Sum-rule bounds on the π polarizability of the cyclopentadienyl anion

The cyclopentadienyl anion, C₅H₅⁻, is the planar ring CH–CH–CH–CH–CH, numbered 1 to 5 in that order. The ring atoms lie on a circle in the yz plane, with z pointing from its centre to C1 and numbers increasing from +z towards +y, and outside bonds are radial. Its bonds, and their symmetric copies, are C1–C2 = 1.42 and C–H = 1.09 Å. Ĥ is the Coulomb Hamiltonian of 6 π electrons (30 more are frozen) in 5 orbitals: π₁² π₂² π₃² of Hartree–Fock (RHF) in cc-pVDZ, and the 2 virtual π combinations closest to the STO-3G space. Its rounded integrals define a finite-basis problem, not the continuum one. Energies are in Eh, with totals counted from E(RHF) = −192.206 Eh. The Fock levels are π₁ −0.264, π₂ −0.056, π₃ −0.056, π₄ 0.581 and π₅ 0.581. Percentages are uncertified weights of vectors in excitations i → a of the RHF determinant (only the largest are listed).

ψ is the lowest of 28 ¹A₁ states (in C₂v). An excited state n, at ω above it, has strength s = |⟨n|Z|ψ⟩|², where Z sums the electrons' coordinates. Bound α_zz = 2Σs/ω in atomic units, from the sums m_k = Σsωᵏ, which are expectation values in ψ, and a sharp floor under ω. Bounds are rounded outwards. Widths are taken from the printed bounds; other table entries, intermediate steps and diagnostics use unrounded values.

Z takes ψ into 27 excited ¹A₁ states, as 47% π₃ → π₅ and 47% π₂ → π₄. The lowest (40% π₃ → π₅) has ω ≥ Δ = 0.349. Both ψ and Δ come from an untimed diagonalization, and are then verified. The sums are m₀ = 3.71460, m₁ = 1.69474, m₂ = 0.793389 and m₃ = 0.387538. Putting every ω at Δ gives Unsöld's α_zz ≤ 2m₀/Δ = 7.4292/0.349 ≈ 21.3. The mean is a₁ = m₁/m₀ = 0.45624, so by convexity α_zz ≥ 7.4292/0.45624 ≈ 16.28. With the variance b₁² = m₂/m₀ − a₁² ≈ 0.00543, the worst case is a 2×2 matrix with elements a₁, b₁ and a* that has one level at Δ. That needs a* = 0.349 + 0.00543/(0.45624 − 0.349) ≈ 0.400, so α_zz ≤ 7.4292/(0.45624 − 0.00543/0.3997) ≈ 16.79. From m₃ the true element is a₂ ≈ 0.8104, and 7.4292/(0.45624 − 0.00543/0.8104) ≈ 16.526 is a lower bound again. In general the sums through m_2k fix k Lanczos steps, and α_zz = 2m₀/(a₁ − b₁²/(a₂ − b₂²/…)). As the derivatives of 1/ω alternate in sign, this is too low when cut off after a_k (Gauss), and too high when closed by the a* that puts a pole at Δ (Radau):
k | a_k | b_k | a* | α_zz ≥ | ≤ | width/middle
1 | 0.4562 | 0.07371 | 0.3997 | 16.28 | 16.79 | 3.1%
2 | 0.8104 | 0.1780 | 0.4262 | 16.526 | 16.552 | 0.16%
3 | 1.184 | 0.2336 | 0.4210 | 16.5348 | 16.5360 | 0.0073%

The 3 steps take <0.1 ms. At k = 2, Gauss puts the rounded strengths 3.572 at 0.442 and 0.143 at 0.825, and Radau 0.258 at 0.349, 3.366 at 0.453 and 0.091 at 0.891. The uncertified spectrum's main lines are 3.52 at 0.439 (41% π₂ → π₄), 0.0436 at 0.705 (32% π₂ π₃ → π₄ π₅) and 0.140 at 0.749 (20% π₂² → π₄²). Radau's pole at Δ gives 8.9% of its bound, but that level is dark. The upper side has 65% of the unrounded slack. The oscillator strengths sum to 2m₁ = 3.39, against 6 active electrons.

At a frequency ν < 0.349, 2/ω becomes 1/(ω − ν) + 1/(ω + ν). At k = 3, the ν² coefficient of α_zz lies in [83.835, 83.921], and α_zz(ν) in:
ν | k = 1 | k = 2 | k = 3
0.1 | [17.10, 17.80] | [17.406, 17.449] | [17.4186, 17.4208]
0.21 | [20.6, 22.8] | [21.28, 21.48] | [21.316, 21.331]
0.31 | [30.2, 48.3] | [32.3, 35.3] | [32.49, 32.77]